Bounds on the spin states of a dimer of face-sharing t₂g ions with eight electrons

The cluster has six orbitals and eight electrons, with model parameters in eV:
- ion A: orbitals a, e and e′ at ε = 0, with e and e′ raised by 0.5; U = 2, J = 0.3
- ion B: orbitals a, e and e′ at ε = −1, with e and e′ raised by 0.5; U = 2, J = 0.3
Each atom has Σ εᵢnᵢ + U Σ nᵢ↑nᵢ↓, plus Kanamori's (U − 5J/2)nᵢnⱼ − 2J Sᵢ·Sⱼ + J(c†ᵢ↑c†ᵢ↓cⱼ↓cⱼ↑ + h.c.) for each pair of its orbitals. The hopping −t Σσ (c†ᵢσ cⱼσ + h.c.) has t = 1 for A(a)–B(a); t = −0.25 for A(e)–B(e) and A(e′)–B(e′).

E(S) is this finite model's lowest energy with total spin S, measured from 14.2 eV, the rounded minimum without hopping. Which spin is lowest, and how much of the Hilbert space does a proof need?

Bounds are rounded outwards (lower ones down, upper ones up, after a tiny safety margin that can shift even round values). Unless stated otherwise, differences and percentages come from the printed numbers, and those marked ≤ are rounded up.

Write n(s) for an atom with n electrons and spin s. The atomic multiplets used below are
- A: 3(3/2) at 4.3; 3(1/2) at 4.917, 5.2 and 6.083; 4(1) at 9.1 and 9.6; 4(0) at 9.7 and 10.2; 5(1/2) at 15.5
- B: 3(1/2) at 2.2 and 3.083; 4(1) at 5.1 and 5.6; 4(0) at 5.7 and 6.2; 5(1/2) at 10.5 and 11

Sort the states of spin S into classes by the multiplet on each atom. If a state's parts have lengths xₖ, then ⟨H⟩ ≥ Σ fₖxₖ² − 2Σ τₖₗxₖxₗ, where fₖ is class k's atomic energy and τₖₗ, for l < k, is the norm of the hopping between two classes. So this comparison matrix's lowest eigenvalue bounds E(S) from below. H also conserves the parity of the electron count in each of {A(a), B(a)}, {A(e), B(e)} and {A(e′), B(e′)}, so each parity sector can have its own matrix, and E(S) is at least the least of their bounds. Numerically a lowest state lies in (even, odd, odd) for S = 0 and (odd, odd, even) for S = 1 and 2. There the matrix has 15 classes for S = 0, 22 classes for S = 1 and four classes for S = 2, of which the table lists the main ones.

class | A B | f | τ to earlier rows, S = 0 | τ to earlier rows, S = 1 | τ to earlier rows, S = 2 | x² at the bound, S = 2 | true weight
1 | 4(1) 4(1) | 9.1 + 5.6 − 14.2 = 0.5 | no such state | – | – | 0.451 | 0.451
2 | 4(1) 4(1) | 9.6 + 5.1 − 14.2 = 0.5 | no such state | – | – | 0.093 | 0.093
3 | 3(3/2) 5(1/2) | 0.6 | no such state | 0.577 to 1, 0.144 to 2 | 1.00 to 1, 0.250 to 2 | 0.433 | 0.433
4 | 4(1) 4(1) | 1 | – | no such state | no such state | – | –
5 | 4(0) 4(1) | 1.1 | no such state | – | no such state | – | –
6 | 4(1) 4(0) | 9.1 + 6.2 − 14.2 = 1.1 | no such state | 0.816 to 3 | no such state | – | –
7 | 4(1) 4(0) | 9.6 + 5.7 − 14.2 = 1.1 | no such state | 0.289 to 3 | no such state | – | –
8 | 3(1/2) 5(1/2) | 1.217 | 0.327 to 4 | no such state | no such state | – | –
9 | 3(1/2) 5(1/2) | 1.5 | no such state | 0.816 to 1, 0.270 to 2, 1.00 to 5, 0.577 to 6, 0.250 to 7 | no such state | – | –
10 | 3(1/2) 5(1/2) | 2 | 0.306 to 4 | no such state | no such state | – | –
11 | 4(0) 4(0) | 2.2 | 0.189 to 8, 0.306 to 10 | no such state | no such state | – | –
12 | 3(1/2) 5(1/2) | 2.383 | 1.18 to 4, 0.681 to 11 | no such state | no such state | – | –
13 | 5(1/2) 3(1/2) | 3.5 | no such state | 0.270 to 1, 0.816 to 2, 0.250 to 5, 0.280 to 6, 1.00 to 7 | no such state | – | –
14 | 5(1/2) 3(1/2) | 4.383 | 1.18 to 4, 0.681 to 11 | no such state | no such state | – | –
the rest | … | … | … | … | … | 0.023 | 0.023

With their entries unrounded, the whole matrices' lowest eigenvalues are at least −0.3947, −0.9915 and −0.5360. Next, keep all states below a cut in f. Alone they give an upper bound. Keeping their coupling to the rest, whose own block is replaced by floors from its comparison matrix, gives a lower bound. For S = 2 the cuts keep 7, 14, 15 and 15 of 15 states. The last row is a verified diagonalization, and the others took 0.4 s in all.

method | E(0) | E(1) | E(2)
classes by charge alone | ≥ −1.619 | ≥ −1.858 | ≥ −0.973
classes by multiplet | ≥ −0.624 | ≥ −0.992 | ≥ −0.536
classes by multiplet and parity | ≥ −0.608 | ≥ −0.992 | ≥ −0.536
cut at 1 eV | [−0.608, 0.001] | [−0.992, −0.047] | [−0.536, −0.481]
cut at 3 eV | [−0.569, −0.182] | [−0.510, −0.428] | [−0.536, −0.535]
cut at 6 eV | [−0.310, −0.303] | [−0.510, −0.508] | [−0.536, −0.535]
cut at 10 eV | [−0.310, −0.309] | [−0.510, −0.509] | [−0.536, −0.535]
all states | [−0.3094, −0.3093] | [−0.5093, −0.5092] | [−0.5360, −0.5359]

For S = 2 the multiplet bound in the sector shown is tight to 10⁻⁶ eV before rounding. The ground state is a quintet, and the triplet is 26.6 to 26.8 meV higher. Given its upper bound, the rows down to the cut at 6 eV already exclude the other spins shown. Comparing the bounds by multiplet and parity with each other would wrongly favour S = 1. Successive intervals from S = 0 are in the ratio 1 : 0.13, where a Heisenberg coupling gives 1 : 2 and pure double exchange gives equal ones.

With every hopping scaled, the bound by multiplet and parity and a numerical eigenvector give these brackets.

factor | E(0) | E(1) | E(2) | width/|E(2)|
0.25 | [−0.01328, −0.01292] | [−0.00884, −0.00854] | [−0.00001, 0.00001] | –
0.5 | [−0.0601, −0.0523] | [−0.0405, −0.0338] | [−0.00001, 0.00001] | –
1.5 | [−1.801, −1.378] | [−2.060, −1.569] | [−1.10761, −1.10760] | ≤0.01%
2 | [−3.107, −2.515] | [−3.176, −2.725] | [−1.69227, −1.69226] | ≤0.01%